Jaynes–Cummings–Hubbard model on the square lattice at filling 1/2

Each site of the infinite square lattice holds any number of photons a, and one two-level atom with lowering operator σ, so that n = a†a + σ†σ counts excitations. A site has 4 neighbours.
H = −Σ_⟨ij⟩ K_ij + Σ u_i, with K_ij = a_i†a_j + h.c. and u = −20σ†σ − 20(a†σ + σ†a).
Bound e, the lowest energy per site at mean density ⟨n⟩ = 1/2.

Bounds and percentage ranges are rounded outwards (lower ends down, upper ends up), and the tail's coefficients down. Gaps and other percentages come from the printed numbers.

Anderson's bound writes H as a sum of overlapping cluster Hamiltonians h, each at least its lowest level. A chemical potential handles the density: replacing u by v = u + 32n shifts e by 16. Each h conserves N = Σ n, so small N can be diagonalized (levels at or near the minimum are rounded down, to certified floors). For the tail of large N, h is bounded by a sum of one-site floors, since ±K_ij ≤ n_i + n_j, and a tangent to the lower polariton, −10 − √(100 + 400n), gives u ≥ −4761/196 − (400/49)n.
A bond has h = −K₁₂ + ¼(v₁ + v₂). On |σ, σ⟩, |a, σ⟩, |a, a⟩, |aσ, 0⟩, |a², 0⟩ (symmetrized) it is [6, −5√2, 0, 0, 0; −5√2, 11, −5√2, −1, 0; 0, −5√2, 16, 0, −2; 0, −1, 0, 11, −5√2; 0, 0, −2, −5√2, 16]. For N = 0…2 the lowest levels are 0, −0.3852, −0.294. For whole n the floor is (243/49)n − 6.0728 ≥ 4.8n − 6.0728 on each end, so h ≥ 4.8N − 12.1456, which is at least 2.2544 from N = 3 on. So e ≥ −16 + 2 × (−0.3852) ≥ −16.771.

Trial states bound e from above. The best Gutzwiller product of one-site states that was found has probabilities P(0), P(1), … ≈ 0.502, 0.497, 0.001, <0.001, … with |⟨a⟩| = 0.30 and |⟨σ⟩| = 0.43. From its unrounded amplitudes, on-site energy −16.1325 and hopping −0.3666 give e ≤ −16.499. Products of clusters of 2 sites, holding 1/4 of the bonds, give −16.505. Those of 4 sites, holding 1/2 of the bonds, give −16.512.

In the table, a cluster's bonds first have equal weights within a class, each with its share of its ends. Then each u, n and bond gets its own weight. The chemical potential is optimized for every entry. Sectors up to the listed N are certified one by one, on symmetric states, which hold the lowest level by Perron–Frobenius. A star is all the bonds at one site. A double star is a bond and every bond that touches it. An asterisk means that the tail's floor is reached, so a higher N could do better. Gaps from the reweighted bounds to −16.512 are relative to T = 0.380, the size of the hopping energy in the cluster product.
clusters | sites | N ≤ | states in the largest sector | e ≥ (equal) | e ≥ (reweighted) | gap | seconds
bonds | 2 | 18 | 37 | −16.771 | −16.771 | 68% | 0.09
pairs of adjacent bonds | 3 | 5 | 56 | −16.624 | −16.624 | 29% | 0.2
4-rings | 4 | 6 | 99 | −16.621 | −16.621 | 29% | 0.1
stars | 5 | 9 | 690 | −16.577 | −16.576 | 17% | 0.6
two 4-rings on one bond | 6 | 11 | 23496 | −16.587 | −16.580 | 18% | 5
double stars | 8 | 14 | 165832 | −17.419* | −16.564* | 14% | 74

For the double stars, leaving the weights of n, of u or of the bonds unoptimized gives −16.601, −16.605 or −16.570. With all weights free, also making equivalent sites agree on every P(n) up to n = 4 gives −16.563. Thus −16.563 ≤ e ≤ −16.512, and the Gutzwiller bound is too high by 3.4% to 17% of T.

With the hopping scaled by s, using reweighted stars:
s | e ≥ | Gutzwiller e ≤
1/4 | −16.269 | −16.251
1/2 | −16.364 | −16.328
3/4 | −16.467 | −16.410
5/4 | −16.693 | −16.594
3/2 | −16.818 | −16.696
2 | −17.090 | −16.926
As e is concave in s, the true hopping energy at s = 1 is at least (−17.09 + 16.512)/1 = −0.578 and at most (−16.512 + 16.269)/0.75 = −0.324.